Landau levels with both Rashba and Dresselhaus coupling

An electron in the continuum plane has H = ½π² + 0.4(σ_xπ_y − σ_yπ_x) + 0.1(σ_xπ_x − σ_yπ_y) + ½σ_z, with π = p + ½(−y, x) for a field B = 1, Pauli matrices σ and ħ = m = e = 1. With n the Landau index, the parity (−1)ⁿσ_z is conserved. Enclose E, the lowest Landau level of parity +1.

Bounds, including intermediate ones, are rounded outwards (lower ones down, upper ones up). Relative gaps come from the printed numbers.

The state (n, σ_z) has energy (n + ½) + ½σ_z. The Rashba term joins (n, ↑) to (n + 1, ↓), with the squared element 2·1·0.4²(n + 1) = 0.32(n + 1). The Dresselhaus term joins (n, ↓) to (n + 1, ↑), with 0.02(n + 1). The sector is a chain with energies aᵢ and bonds bᵢ from i to i + 1:
i | n, spin | aᵢ | bᵢ²
0 | 0, ↑ | 1 | 0.32
1 | 1, ↓ | 1 | 0.04
2 | 2, ↑ | 3 | 0.96
3 | 3, ↓ | 3 | 0.08
4 | 4, ↑ | 5 | 1.6
5 | 5, ↓ | 5 | 0.12
6 | 6, ↑ | 7 | 2.24
7 | 7, ↓ | 7 | 0.16

Completing the square on the lowering operator leaves 0.5 + 0.5 − 0.32 = 0.68 for ↑ and 0.5 − 0.5 − 0.02 = −0.02 for ↓, so H ≥ −0.02.

Cutting the chain gives upper bounds. For lower bounds, Cauchy–Schwarz trades each bond b of the tail for shifts −w and −b²/w of its two sites. If the tail then stays above ε, there are at most as many levels below ε as negative pivots dᵢ = aᵢ − ε − bᵢ²/dᵢ₊₁.

Keep 3 sites, with w alternating between 0.38 and 0.02 from b₂ on. Site 3 becomes 3 − 0.02 − 0.96/0.38 ≥ 0.4536, and site 4 becomes 5 − 0.38 − 0.08/0.02 ≥ 0.6200. Every two sites these rise by 0.32 and 0. At ε = 0.4251:
  d₂ = 2.5749 − 0.38 ≈ 2.1949
  d₁ = 0.5749 − 0.04/2.1949 ≈ 0.556676
  d₀ = 0.5749 − 0.32/0.556676 ≈ 0.000059
With no negative pivots, E ≥ 0.4251. The plain cut at ε = 0.4265 has
  d₂ = 2.5735
  d₁ = 0.5735 − 0.04/2.5735 ≈ 0.557957
  d₀ = 0.5735 − 0.32/0.557957 ≈ −0.000021
With one negative pivot, E ≤ 0.4265.

Keep 6 sites, with w alternating between 0.02 and 0.35 from b₅ on. Site 6 becomes 7 − 0.35 − 0.12/0.02 ≥ 0.6500000000, and site 7 becomes 7 − 0.02 − 2.24/0.35 ≥ 0.5800000000. Every two sites these rise by 0 and 0.17. At ε = 0.4251474833:
  d₅ = 4.5748525167 − 0.02 ≈ 4.5548525
  d₄ = 4.5748525167 − 1.6/4.5548525 ≈ 4.2235788
  d₃ = 2.5748525167 − 0.08/4.2235788 ≈ 2.555911234
  d₂ = 2.5748525167 − 0.96/2.555911234 ≈ 2.199252618
  d₁ = 0.5748525167 − 0.04/2.199252618 ≈ 0.55666451971
  d₀ = 0.5748525167 − 0.32/0.55666451971 ≈ 0.00000000020
With no negative pivots, E ≥ 0.4251474833. The plain cut at ε = 0.4251474877 has
  d₅ = 4.5748525123
  d₄ = 4.5748525123 − 1.6/4.574852512 ≈ 4.225114462
  d₃ = 2.5748525123 − 0.08/4.225114462 ≈ 2.55591811402
  d₂ = 2.5748525123 − 0.96/2.55591811402 ≈ 2.19925362487
  d₁ = 0.5748525123 − 0.04/2.19925362487 ≈ 0.556664523635
  d₀ = 0.5748525123 − 0.32/0.556664523635 ≈ −0.00000000014
With one negative pivot, E ≤ 0.4251474877.

In exact arithmetic, with gaps relative to the cyclotron energy 1:
sites | first w | lower | upper | relative gap | seconds
1 | 0.58 | 0.41 | 1.01 | 0.60 | 0.03
2 | 0.02 | 0.424 | 0.435 | 0.011 | 0.04
3 | 0.38 | 0.4251 | 0.4265 | 0.0014 | 0.04
4 | 0.02 | 0.425146 | 0.425160 | 1.4e-5 | 0.04
5 | 0.36 | 0.42514745 | 0.42514838 | 9.3e-7 | 0.04
6 | 0.02 | 0.4251474833 | 0.4251474877 | 4.4e-9 | 0.04

The eigenstate's weights on sites 0 to 5 are about 0.48960, 0.50560, 0.00418, 6.1e-4, 2.8e-6 and 2.1e-7 (uncertified). They give ⟨σ_z⟩ ≈ −0.012.

The first three levels of each parity:
parity | level | lower | upper
+1 | 1 | 0.42514 | 0.42515
+1 | 2 | 1.54090 | 1.54091
+1 | 3 | 2.03049 | 2.03050
−1 | 1 | −0.01183 | −0.01182
−1 | 2 | 1.19529 | 1.19530
−1 | 3 | 2.70399 | 2.70400
The ground level has parity −1, and the first gap lies between 0.43696 and 0.43698, against 1 without spin–orbit coupling.